Free energy of the spin-½ XXZ model on the medial trellis lattice at T = 4

The infinite medial trellis lattice has sites A to E in each cell (x,y). The bonds are A–B, A–B(1,0), A–D(1,−1), A–E(0,−1), B–C, B–C(−1,0), C–D, C–E, D–E, D–E(−1,0) and their translates, where a bare letter means cell 0. Each site has Pauli matrices X, Y, Z, and H is the sum of XᵢXⱼ + YᵢYⱼ + (1/2) ZᵢZⱼ over bonds. Bound f = −T ln tr e^(−H/T) per site.

Bounds are rounded outwards (lower ones down, upper ones up). Gaps and their scale Δ come from the printed numbers, and Δ is rounded up.

Cover the lattice with copies of a tile of N sites. The product of their Gibbs states gives Nf ≤ −T ln tr e^(−H_tile/T) + ⟨cut bonds⟩ (Gibbs–Bogoliubov). For a lower bound, put bonds related by H's symmetries in one class, and divide each coupling in the tile by the share of its class that the tiles keep. H is then the mean of that tiling's symmetric images, and as f is concave in H, Nf is at least the scaled tile's free energy.

The tile 1 = A, 2 = B, 3 = C, 4 = D, 5 = E has these levels, with Sᶻ = ΣZᵢ/2.
Sᶻ = ±1/2: (−6 − √33)/2, −5.388, −2.578, −5/2, −1.111, (−6 + √33)/2, 0.893, 2.064, 3.941, 5.678
Sᶻ = ±3/2: on ↑↑↑↑↓, ↑↑↑↓↑, ↑↑↓↑↑, ↑↓↑↑↑, ↓↑↑↑↑, [1/2, 2, 2, 0, 0; 2, 1/2, 2, 0, 0; 2, 2, −1/2, 2, 0; 0, 0, 2, 1/2, 2; 0, 0, 0, 2, 3/2] gives −3.259, −3/2, −0.337, 2.958, 4.638
Sᶻ = ±5/2: 5/2
With them unrounded, the trace is 2e^(1.47) + 2e^(1.35) + 2e^(0.81) + 2e^(0.64) + 2e^(5/8) + … ≈ 44.905, and the cut bonds average zero, so f ≤ −3.0436. Scaling 1–2, 2–3, 3–4, 3–5, 4–5 by 2 makes the trace 2e^(2.94) + 2e^(2.69) + 2e^(1.63) + 2e^(1.29) + 2e^(5/4) + … ≈ 107.55, so f ≥ −3.7424.

These are the bounds from the most compact tiles found, with times that leave out that search.
N | bonds kept | f ≥ | f ≤ | time
5 | 5 of 10 | −3.7424 | −3.0436 | 0.02 s
10 | 14 of 20 | −3.5189 | −3.1442 | 0.1 s

Now order the sites by y, then x, then letter. Give each a shield, a few earlier sites, and let h be its bonds to earlier sites. By strong subadditivity, f is at least the mean over sites of ⟨h⟩ − T[S(site and shield) − S(shield)]. Each term alone is at least −T ln λmax(R), where R is e^(−h/T) traced over the site.
A has the earlier neighbours D(1,−1), E(0,−1), and R has eigenvalues 2.000, 2.371 (×2), 2.568. Its shield then grows by A(−1,0), C(−1,0), D(2,−1).
B has the earlier neighbours A, C(−1,0), A(−1,0), and R has eigenvalues 2.160 (×4), 2.636 (×2), 3.051 (×2). Its shield then grows by E(−1,0), D(2,−1).
C has the earlier neighbour B, and R = 2.160. Its shield then grows by E(−1,0), A, D(2,−1), E(1,−1).
D has the earlier neighbours C, E(−1,0), and R has eigenvalues 2.000, 2.371 (×2), 2.568. Its shield then grows by D(−1,0), E(−2,0), A.
E has the earlier neighbours D, C, and R has eigenvalues 2.000, 2.371 (×2), 2.568. Its shield then grows by A, E(−1,0), D(2,−1).
So −(4/5) ln(2.568 × 3.051 × 2.160 × 2.568 × 2.568) gives f ≥ −3.78. The Markov entropy decomposition instead minimizes that mean over density matrices that agree wherever their images under H's symmetries overlap, with shields grown to k sites. Its gap to the best tiling's f ≤ −3.1442 is given relative to Δ = 0.545, the most that the best lower bound lets f lie below −T ln 2.
k | unknown averages | f ≥ | gap/Δ | time
1 | 25 | −3.4421 | 55% | 0.2 s
2 | 27 | −3.4252 | 52% | 0.3 s
3 | 76 | −3.3577 | 39% | 0.3 s
4 | 304 | −3.3215 | 33% | 0.6 s
5 | 1260 | −3.3174 | 32% | 4 s

These are some uncertified averages in the density matrices that attain those bounds.
average | k = 1 | k = 2 | k = 5
⟨XX⟩ on A, B | −0.374 | −0.375 | −0.266
⟨ZZ⟩ on A, B | −0.192 | −0.190 | −0.168
⟨XX⟩ on A, D(1,−1) | −0.206 | −0.200 | −0.199
⟨ZZ⟩ on A, D(1,−1) | −0.148 | −0.144 | −0.142
⟨XX⟩ on D, E | −0.212 | −0.202 | −0.190
⟨ZZ⟩ on D, E | −0.151 | −0.143 | −0.135
⟨XX⟩ on A, C(−1,0) | 0.476 | 0.477 | 0.066
⟨XX⟩ on A, A(−1,0) | 0.476 | 0.477 | 0.061
⟨XX⟩ on C(−1,0), A(−1,0) | 0.476 | 0.477 | 0.106

With translations as the only lattice symmetry, k = 3 gives −3.3690. For comparison, the high-temperature series −T ln 2 − (9/4)T⁻¹ − (3/20)T⁻² + (549/160)T⁻³ is no bound. It is set beside the bounds on f here.
T | k = 3 ≥ | tiles ≤ | series
16 | −11.241 | −11.188 | −11.231
8 | −5.846 | −5.739 | −5.822
4 | −3.358 | −3.144 | −3.291
2 | −2.421 | −2.032 | −2.120
1 | −2.184 | −1.637 | 0.338